Bounds on the lowest ²B₂ and ⁴B₂ levels of He₂H₃⁴⁺ (fan of three triangles, R = 1.5 bohr)

Three electrons move in the continuum around fixed nuclei: He(1), H(2), H(3) and He(2) follow each other at steps of 60° on a circle of radius R about H(1), where R = 1.5. In atomic units Ĥ = h₁ + h₂ + h₃ + 1/r₁₂ + 1/r₁₃ + 1/r₂₃, with h = −∇²/2 − 1/r_H(1) − 2/r_He(1) − 1/r_H(2) − 1/r_H(3) − 2/r_He(2). Energies omit the nuclear repulsion, 3·1/1.5 + 4·2/1.5 + 2·2/2.598 + 4/3 ≈ 10.206. The point group is C2v, with H(1) at (0, 0, −0.37), He(1) at (0, 1.50, −0.37) and H(2) at (0, 0.75, 0.93) and the others placed by symmetry. In each of the sectors ²B₂ (transforming like y) and ⁴B₂, the levels are E₀ ≤ E₁ ≤ …, with each multiplet counted once. Enclose E₀.

Bounds are rounded outwards (lower ones and ρ down, upper ones up). Percentage gaps come from the printed numbers.

The simplest bound unites the centres. With the hydrogen-like g_A = −∇²/2 − 7/r_A, h = (1/7)g_H(1) + (2/7)g_He(1) + (1/7)g_H(2) + (1/7)g_H(3) + (2/7)g_He(2), so dropping the repulsion and filling each g's shells gives at least −55.125 for doublets (1s² 2s) and −36.75 for quartets (1s 2s 2p). The states of h below −1.17 are counted by the eigenvalues above 1 of its Birman–Schwinger kernel. Expanding that in 1925 Sturmians, with a bound on the rest, shows that eigenvalue number 28 is at most 0.988, so there are only 27: 11×a₁ + 7×b₂ + 6×b₁ + 3×a₂. Gaussian orbitals |i⟩ approximate those, and b₂ + a₁ + a₂ more allow for correlation. Bounds on their residuals prove h ≥ Σ eᵢ|i⟩⟨i| − 1.17(1 − P), where P projects on all 30. These are the main ones used below, with their radius about the centre of charge, their mean inverse distance from each kind of centre (which shows where they sit) and their e:

orbital | √⟨r²⟩ | ⟨1/r_H(1)⟩ | ⟨1/r_He(1)⟩ | ⟨1/r_H(2)⟩ | e
1a₁ | 1.34 | 1.02 | 0.93 | 0.71 | −4.773
1b₂ | 1.60 | 0.71 | 1.18 | 0.60 | −4.424
2a₁ | 1.54 | 0.78 | 0.88 | 0.84 | −3.630
3a₁ | 1.52 | 1.14 | 0.64 | 0.71 | −3.190
1b₁ | 1.7 | 0.71 | 0.54 | 0.58 | −2.828
2b₂ | 1.8 | 0.59 | 0.63 | 0.95 | −2.781
4a₁ | 2.3 | 0.60 | 0.48 | 0.47 | −2.291
1a₂ | 2.1 | 0.54 | 0.55 | 0.49 | −2.253

Without repulsion a configuration has its bare energy, the sum of its e. Bazley's projection restores part of the repulsion: by Cauchy–Schwarz, 1/r₁₂ is at least the operator that is (Q r₁₂ Q)⁻¹ on a set Q of orbital pairs and 0 elsewhere. One use of it is to split Ĥ into pairs, as half the sum of hᵢ + hⱼ + 2/rᵢⱼ. Each term is then above −8.358 (³B₂) as a triplet and −8.423 (¹A₁) as a singlet. That gives (3/4)(−8.358 − 8.423) ≥ −12.586 for doublets, which have on average 3/2 pairs of each kind, and (3/2)(−8.358) ≥ −12.537 for quartets, whose three pairs are all triplets. With the three projected repulsions kept together, a state with an electron outside P is only known to lie above the other two electrons' bound plus that electron's −1.17. That is a ceiling on the bounds, at −8.914 − 1.17 = −10.084 for doublets and −8.766 − 1.17 = −9.936 for quartets. With all pairs in Q, the sectors with the lowest bounds are:

sector | lowest configuration | bare | configurations | E₀ ≥
²B₂ | (1a₁)² 1b₂ | −4.773 − 4.773 − 4.424 = −13.970 | 2312 | −12.188
²A₁ | 1a₁ (1b₂)² | −4.773 − 4.424 − 4.424 = −13.621 | 2348 | −11.864
²B₁ | (1a₁)² 1b₁ | −4.773 − 4.773 − 2.828 = −12.374 | 2182 | −10.724
²A₂ | 1a₁ 1b₂ 1b₁ | −4.773 − 4.424 − 2.828 = −12.025 | 2148 | −10.546
⁴B₂ | 1a₁ 1b₂ 2a₁ | −4.773 − 4.424 − 3.630 = −12.827 | 1040 | −11.382
⁴A₂ | 1a₁ 1b₂ 1b₁ | −4.773 − 4.424 − 2.828 = −12.025 | 1016 | −10.609
⁴A₁ | 1a₁ 1b₂ 2b₂ | −4.773 − 4.424 − 2.781 = −11.978 | 1000 | −10.583
⁴B₁ | 1a₁ 1b₂ 1a₂ | −4.773 − 4.424 − 2.253 = −11.450 | 1004 | −10.127

The next bare energies in ²B₂ are 1a₁ 1b₂ 2a₁ at −12.827, 1a₁ 1b₂ 3a₁ at −12.387 and (1a₁)² 2b₂ at −12.327. The next bare energies in ⁴B₂ are 1a₁ 1b₂ 3a₁ at −12.387, 1a₁ 1b₂ 4a₁ at −11.488 and 1b₂ 2a₁ 3a₁ at −11.244. With Q limited to pairs of the lowest orbitals (43 s in all), the ceiling and the first two levels' bounds are:

orbitals | ²B₂ ceiling | E₀ ≥ | E₁ ≥ | ⁴B₂ ceiling | E₀ ≥ | E₁ ≥
2 | −10.118 | −12.425 | −12.306 | −9.964 | −12.425 | −11.985
3 | −10.112 | −12.271 | −11.975 | −9.954 | −11.975 | −11.468
4 | −10.101 | −12.251 | −11.713 | −9.946 | −11.461 | −11.068
6 | −10.099 | −12.241 | −11.182 | −9.945 | −11.430 | −11.067
9 | −10.092 | −12.216 | −11.169 | −9.940 | −11.408 | −10.935
13 | −10.090 | −12.210 | −11.153 | −9.939 | −11.402 | −10.921
27 | −10.087 | −12.197 | −11.134 | −9.938 | −11.388 | −10.905
28 | −10.087 | −12.193 | −11.129 | −9.937 | −11.384 | −10.895
30 | −10.084 | −12.188 | −11.126 | −9.936 | −11.382 | −10.893

For a normalized ψ of K symmetrized correlated Gaussians, λ = ⟨Ĥ⟩ is an upper bound and r = (Ĥ − λ)ψ is the residual. If λ < ρ ≤ E₁, then (Ĥ − E₀)(Ĥ − ρ) ≥ 0, which gives Temple's E₀ ≥ λ − ‖r‖²/(ρ − λ). Even with half its kinetic energy, h is certified to stay above −7.7. So with T the electrons' kinetic energy and any s > 0, Ĥ + c ≥ (T + s)/2 for c = 23.1 + s/2. Dividing the product by Ĥ + c discounts the residual's short wavelengths, and gives the weighted bound E₀ ≥ λ − μ(ρ + c)/(ρ − λ) for a certified μ ≥ 2⟨r|(T + s)⁻¹|r⟩. Both norms are rounded up far enough to cover the rounding of λ.

²B₂ has ρ = −11.126, s = 5 and c = 25.6:

K | λ | ‖r‖² | μ | Temple's bound | weighted bound | seconds
2 | −11.740 | 9.35 | 0.393 | −27.0 | −21.005 | 0.3
4 | −11.902 | 8.19 | 0.239 | −22.5 | −16.360 | 0.6
8 | −12.001 | 6.66 | 0.133 | −19.62 | −14.202 | 1.3
16 | −12.052 | 4.84 | 0.0677 | −17.28 | −13.111 | 3.1
32 | −12.080 | 3.25 | 0.0267 | −15.49 | −12.486 | 8.8
64 | −12.091 | 2.02 | 0.00987 | −14.19 | −12.240 | 34
128 | −12.0946 | 1.18 | 0.00303 | −13.32 | −12.1399 | 130

In the last row ρ − λ = 0.9686, so the weighted bound subtracts 0.00303·14.474/0.9686 ≤ 0.0453.

⁴B₂ has ρ = −10.893, s = 5 and c = 25.6:

K | λ | ‖r‖² | μ | Temple's bound | weighted bound | seconds
2 | −11.117 | 10.2 | 0.264 | −56.7 | −28.451 | 0.2
4 | −11.212 | 7.43 | 0.138 | −34.6 | −17.575 | 0.5
8 | −11.270 | 5.05 | 0.0781 | −24.7 | −14.317 | 1.2
16 | −11.311 | 4.43 | 0.0368 | −22.0 | −12.606 | 3.1
32 | −11.325 | 2.73 | 0.0140 | −17.65 | −11.802 | 9.3
64 | −11.331 | 1.58 | 0.00433 | −14.94 | −11.477 | 37
128 | −11.3329 | 0.826 | 0.00119 | −13.22 | −11.3727 | 130

In the last row ρ − λ = 0.4399, so the weighted bound subtracts 0.00119·14.707/0.4399 ≤ 0.0398.

Here are the lower bounds together. In brackets is each one's gap to the best upper bound, relative to the ionization energy (the ion's ground energy, from a separate trial function, less this level's upper bound: −8.888 + 12.094 = 3.206 for ²B₂) and the mean electron repulsion (1.430 for ⁴B₂).

method | ²B₂ | ⁴B₂
united centres | −55.125 (1342%) | −36.75 (1777%)
bare | −13.970 (58%) | −12.827 (104%)
pairs | −12.586 (15%) | −12.537 (84%)
Bazley, 30 orbitals | −12.188 (2.9%) | −11.382 (3.4%)
Temple | −13.32 (38%) | −13.22 (132%)
weighted | −12.1399 (1.4%) | −11.3727 (2.8%)
E₀ ∈ | [−12.1399, −12.0946] | [−11.3727, −11.3329]

⁴B₂ − ²B₂ is in [0.7219, 0.8070], and the first row whose bound on ⁴B₂ proves that order is "Bazley, 30 orbitals". Adding at least 10.206 for the centres puts ²B₂ above −1.934, at least 2.913 above separated ground-state He + He⁺ + H⁺ + H⁺ + H⁺ (at most −(2 − 5/16)² − 2 ≤ −4.847, by a screened 1s² trial function). Adding at least 10.206 for the centres puts ⁴B₂ above −1.167, at least 3.333 above separated ground-state He⁺ + He⁺ + H + H⁺ + H⁺ (−2 − 2 − 1/2 = −4.5). The lowest doublet is ²B₂, as the same methods give ²A₁ ≥ −11.864, ²B₁ ≥ −10.724 and ²A₂ ≥ −10.546. The lowest quartet is ⁴B₂, as the same methods give ⁴A₂ ≥ −10.609, ⁴A₁ ≥ −10.583 and ⁴B₁ ≥ −10.127. The last trial functions have these means, which are not bounds (Σ runs over the electrons or their pairs, and equivalent centres are averaged):

state | kinetic energy | r₁₂ | Σ1/rᵢⱼ | Σ1/r_H(1) | Σ1/r_He(1) | Σ1/r_H(2)
²B₂ | 4.690 | 2.20 | 1.732 | 2.579 | 2.978 | 2.012
⁴B₂ | 5.664 | 2.40 | 1.430 | 2.344 | 2.949 | 2.143